CO₂²¹⁺ as a scalene triangle: a lower bound from the local energy, built term by term

An electron moves around these fixed nuclei, with positions (x, y, z) in bohr:
  1: charge 6 at (−0.38, 0.09, 0)
  2: charge 8 at (0, −0.2, 0)
  3: charge 8 at (0.17, 0.17, 0)
E is the ground-state energy. In atomic units, without the constant repulsion between the nuclei, H = −∇²/2 + V, where V is the sum over the nuclei of −(charge)/(distance from the nucleus). Write Δ for ∇².
A variational calculation with many Gaussians gives E ≈ −68.568 (computed). The task is to prove a lower bound without a basis set.

Terms that are alike share a coefficient, and are written as sums:
  Σ is over all the nuclei
  Σ_A is over nucleus 1
  Σ_B is over nucleus 2
  Σ_C is over nucleus 3
  Σ_K is over the pair (2, 3), 0.41 apart
  Σ_L is over the pair (1, 2), 0.48 apart
  Σ_M is over the pair (1, 3), 0.56 apart
Inside a sum, a is the electron's distance from the first nucleus and b from the second. So |∇a| = 1 and Δa = 2/a, and c = ∇a·∇b is the cosine of the angle between the directions to the two nuclei. Also r² = x² + y² + z².

The local energy of φ = exp(−S) is
  W = Hφ/φ = V + ΔS/2 − |∇S|²/2.
For any state ψ, integration by parts gives ⟨ψ|H − W|ψ⟩ = ∫|∇ψ − ψ∇φ/φ|²/2 ≥ 0, so E ≥ inf W (Barta's inequality). Here S must be finite inside the region. It may have cusps, but no kink across a surface, which would add a delta function to W. W is concave in the coefficients of S, so optimizing them is a convex problem with one constraint for each configuration, and only a few constraints are active. Adding a multiple of f to S changes W at the rate Δf/2 − ∇S·∇f. It can raise the best bound by at most its coefficient times the sum of these rates, weighted by the active constraints' Lagrange multipliers. Limits are for ε → 0⁺. Where W diverges, the constraint is that its leading coefficient is not negative, and the rates are those of that coefficient. The rates use the printed coefficients. Multipliers and optimized values are only computed. The multipliers add up to 1, apart from those where W diverges, and negligible ones are left out. “Proved” means that W ≥ the bound was verified for all configurations by interval arithmetic on boxes, with 1/r as a coordinate far away, and with each pole bounded through its coefficient. Proved bounds are rounded down, and the gaps and their percentages come from the bounds and E as printed.

Start with S = α Σ_A(a) + β Σ_B(a) + γ Σ_C(a), a product of orbitals on all the nuclei. W's poles at the nuclei must not be negative, so α ≥ 6, β ≥ 8 and γ ≥ 8. But far away all the ∇a are parallel, so |∇S|² tends to at least 484, and the best bound is only −242. S needs each cusp only near its own nucleus.

Each new term comes from a scan of simple ones, with additive constants sized from the variational calculation. Every candidate in turn is added, with all the coefficients roughly optimized, and one is picked by how close its bound comes to the computed E, with a penalty for a long formula. The other candidates shown are sampled afterwards, favouring those that gain, but leaving out any that beat it or nearly tie. Pairs of the candidates shown are tried too, though some may be skipped. A pair is kept only if it looks clearly better than those tried that include the term picked and have no tiny coefficient. The search also tries dropping a term that it added earlier. These tries are reported only when they are adopted.

Round 1. About 300 candidates are tried for a term δf, including these:
  f = ln(0.5 Σ_A(exp(−6a)) + Σ_B(exp(−6a)) + Σ_C(exp(−6a))).
  f = ln(Σ_A(exp(−8a)) + 1.5 Σ_B(exp(−8a)) + Σ_C(exp(−8a))).
  f = Σ_L(1/(a² + b²)), Δf = Σ_L(−12/(a² + b²)² + 8a²/(a² + b²)³ + 8b²/(a² + b²)³ + 16abc/(a² + b²)³).
  f = ln(Σ(1/(0.3 + a))), for which, with m for the sum, ∇m = Σ((−1/(0.3 + a)²)∇a), Δm = Σ(2/(0.3 + a)³ − 2/(a(0.3 + a)²)) and Δf = Δm/m − |∇m|²/m².
With all the coefficients optimized again:
  f | best δ | bound
  ln(0.5 Σ_A(exp(−6a)) + Σ_B(exp(−6a)) + Σ_C(exp(−6a))) | −1.4 | −71.2
  ln(Σ_A(exp(−8a)) + 1.5 Σ_B(exp(−8a)) + Σ_C(exp(−8a))) | −0.90 | −73.4
  Σ_L(1/(a² + b²)) | no gain (meaning under about 1% of what is left to gain)
  ln(Σ(1/(0.3 + a))) | −7.1 | −85.5
Keep ln(0.5 Σ_A(exp(−6a)) + Σ_B(exp(−6a)) + Σ_C(exp(−6a))), so that S = α Σ_A(a) + β Σ_B(a) + γ Σ_C(a) + δ ln(0.5 Σ_A(exp(−6a)) + Σ_B(exp(−6a)) + Σ_C(exp(−6a))).
With δ = −1.38, γ = 0.6, β = 0.74 and α = 0.4, E ≥ −71.3 is proved, which leaves a gap of 2.7 to the computed E.
At the optimum, the active constraints are:
  (1) (−0.04, −0.02, 0.13), 0.23 from nucleus 2: multiplier 0.69
  (2) (0.03, −0.27, 0), 0.076 from nucleus 2: multiplier 0.23
  (3) (0.22, 0.2, 0), 0.058 from nucleus 3: multiplier 0.08

Round 2. About 290 candidates are tried for a term ηf, including these:
  f = Σ_C(1/(0.1 + a²)), Δf = Σ_C(8a²/(0.1 + a²)³ − 6/(0.1 + a²)²).
  f = Σ_C(1/(0.03 + a²)), Δf = Σ_C(8a²/(0.03 + a²)³ − 6/(0.03 + a²)²).
  f = ln(Σ_A(exp(−8a)) + Σ_B(exp(−8a)) + 1.5 Σ_C(exp(−8a))).
  f = Σ_M(1/(a² + b²)), Δf = Σ_M(−12/(a² + b²)² + 8a²/(a² + b²)³ + 8b²/(a² + b²)³ + 16abc/(a² + b²)³).
  f = Σ_M(a/(a + b)), Δf = Σ_M(2/(a(a + b)) − 2(2 + c)/(a + b)² − 2a/(b(a + b)²) + 4a(1 + c)/(a + b)³).
One more from the sample is left out, because its weighted sum of rates is unreliable.
With all the coefficients optimized again:
  f | rates at (1), (2), (3) | weighted sum | best η | bound
  Σ_C(1/(0.1 + a²)) | 10, 69, −160 | 10 | 0.014 | −71.12
  Σ_C(1/(0.03 + a²)) | 92, 130, −1300 | −11 | no gain
  ln(Σ_A(exp(−8a)) + Σ_B(exp(−8a)) + 1.5 Σ_C(exp(−8a))) | 17, −21, −55 | 2.5 | 0.39 | −70.24
  Σ_M(1/(a² + b²)) | −37, 61, 77 | −5.3 | no gain
  Σ_M(a/(a + b)) | 1.6, 0.075, −7.4 | 0.53 | no gain
Keep ln(Σ_A(exp(−8a)) + Σ_B(exp(−8a)) + 1.5 Σ_C(exp(−8a))), so that S = α Σ_A(a) + β Σ_B(a) + γ Σ_C(a) + δ ln(0.5 Σ_A(exp(−6a)) + Σ_B(exp(−6a)) + Σ_C(exp(−6a))) + η ln(Σ_A(exp(−8a)) + Σ_B(exp(−8a)) + 1.5 Σ_C(exp(−8a))).
With η = 0.4, δ = −1.98, γ = 0.5, β = 0.56 and α = 0.27, E ≥ −70.29 is proved, which leaves a gap of 1.7.
At the optimum, the active constraints are:
  (1) (0.035, 0.09, 0.132), 0.21 from nucleus 3: multiplier 0.67
  (2) (0.028, −0.274, 0), 0.079 from nucleus 2: multiplier 0.18
  (3) (0.23, 0.19, 0), 0.063 from nucleus 3: multiplier 0.11
  (4) (−0.06, 0, 0.12), 0.24 from nucleus 2: multiplier 0.04

Round 3. About 290 candidates are tried for a term ζf, including these:
  f = ln(Σ_A(exp(−10a)) + Σ_B(exp(−10a)) + 0.2 Σ_C(exp(−10a))).
  f = Σ_B(ln(0.1 + a²)), Δf = Σ_B(6/(0.1 + a²) − 4a²/(0.1 + a²)²).
  f = Σ_K(ln(a + b)), Δf = Σ_K(2/(a(a + b)) + 2/(b(a + b)) − 2(1 + c)/(a + b)²).
  f = x²y²/(0.03 + r²)², Δf = 2x²/(0.03 + r²)² + 2y²/(0.03 + r²)² − 44x²y²/(0.03 + r²)³ + 24r²x²y²/(0.03 + r²)⁴.
  f = Σ_K(ln(0.1 + ab)), Δf = Σ_K(2a/(b(0.1 + ab)) + 2b/(a(0.1 + ab)) + 2c/(0.1 + ab) − a²/(0.1 + ab)² − b²/(0.1 + ab)² − 2abc/(0.1 + ab)²).
With all the coefficients optimized again:
  f | rates at (1), (2), (3), (4) | weighted sum | best ζ | bound
  ln(Σ_A(exp(−10a)) + Σ_B(exp(−10a)) + 0.2 Σ_C(exp(−10a))) | 26, −28, −47, 22 | 8.1 | 0.025 | −70.11
  Σ_B(ln(0.1 + a²)) | 0.51, 13, −18, −0.14 | 0.70 | no gain
  Σ_K(ln(a + b)) | −2.0, −11, −5.6, −2.7 | −4.0 | −0.17 | −69.59
  x²y²/(0.03 + r²)² | 2.5, 5.2, −12, 1.6 | 1.4 | 0.041 | −70.20
  Σ_K(ln(0.1 + ab)) | −2.2, 5.0, 17, −2.8 | 1.2 | 0.11 | −70.14
Keep Σ_K(ln(a + b)), so that S = α Σ_A(a) + β Σ_B(a) + γ Σ_C(a) + δ ln(0.5 Σ_A(exp(−6a)) + Σ_B(exp(−6a)) + Σ_C(exp(−6a))) + η ln(Σ_A(exp(−8a)) + Σ_B(exp(−8a)) + 1.5 Σ_C(exp(−8a))) + ζ Σ_K(ln(a + b)).
With ζ = −0.18, η = 0.4, δ = −1.97, γ = 0.85, β = 0.93 and α = 0.28, E ≥ −69.61 is proved, which leaves a gap of 1.0.

So far, S = 0.28 Σ_A(a) + 0.93 Σ_B(a) + 0.85 Σ_C(a) − 1.97 ln(0.5 Σ_A(exp(−6a)) + Σ_B(exp(−6a)) + Σ_C(exp(−6a))) + 0.4 ln(Σ_A(exp(−8a)) + Σ_B(exp(−8a)) + 1.5 Σ_C(exp(−8a))) − 0.18 Σ_K(ln(a + b))
gives E ≥ −69.61. The gap is 1.5% of the binding energy, −E.

The search went further. Those steps are left out, as each gained little or was not proved, but they did lead to a better bound. The best one proved is E ≥ −69.27, which leaves a gap of 0.70, and comes from
  S = 0.08 Σ_A(a) + 1.064 Σ_B(a) + 1.08 Σ_C(a) − 1.936 ln(0.5 Σ_A(exp(−6a)) + Σ_B(exp(−6a)) + Σ_C(exp(−6a))) + 0.37 ln(Σ_A(exp(−8a)) + Σ_B(exp(−8a)) + 1.5 Σ_C(exp(−8a))) − 0.21 Σ_K(ln(a + b)) + 0.1x/√(0.1 + r²) + 0.008 ln(Σ_A(exp(−15a)) + Σ_B(exp(−15a)) + 0.1 Σ_C(exp(−15a))) + 0.02 Σ_L(1/(a + b)).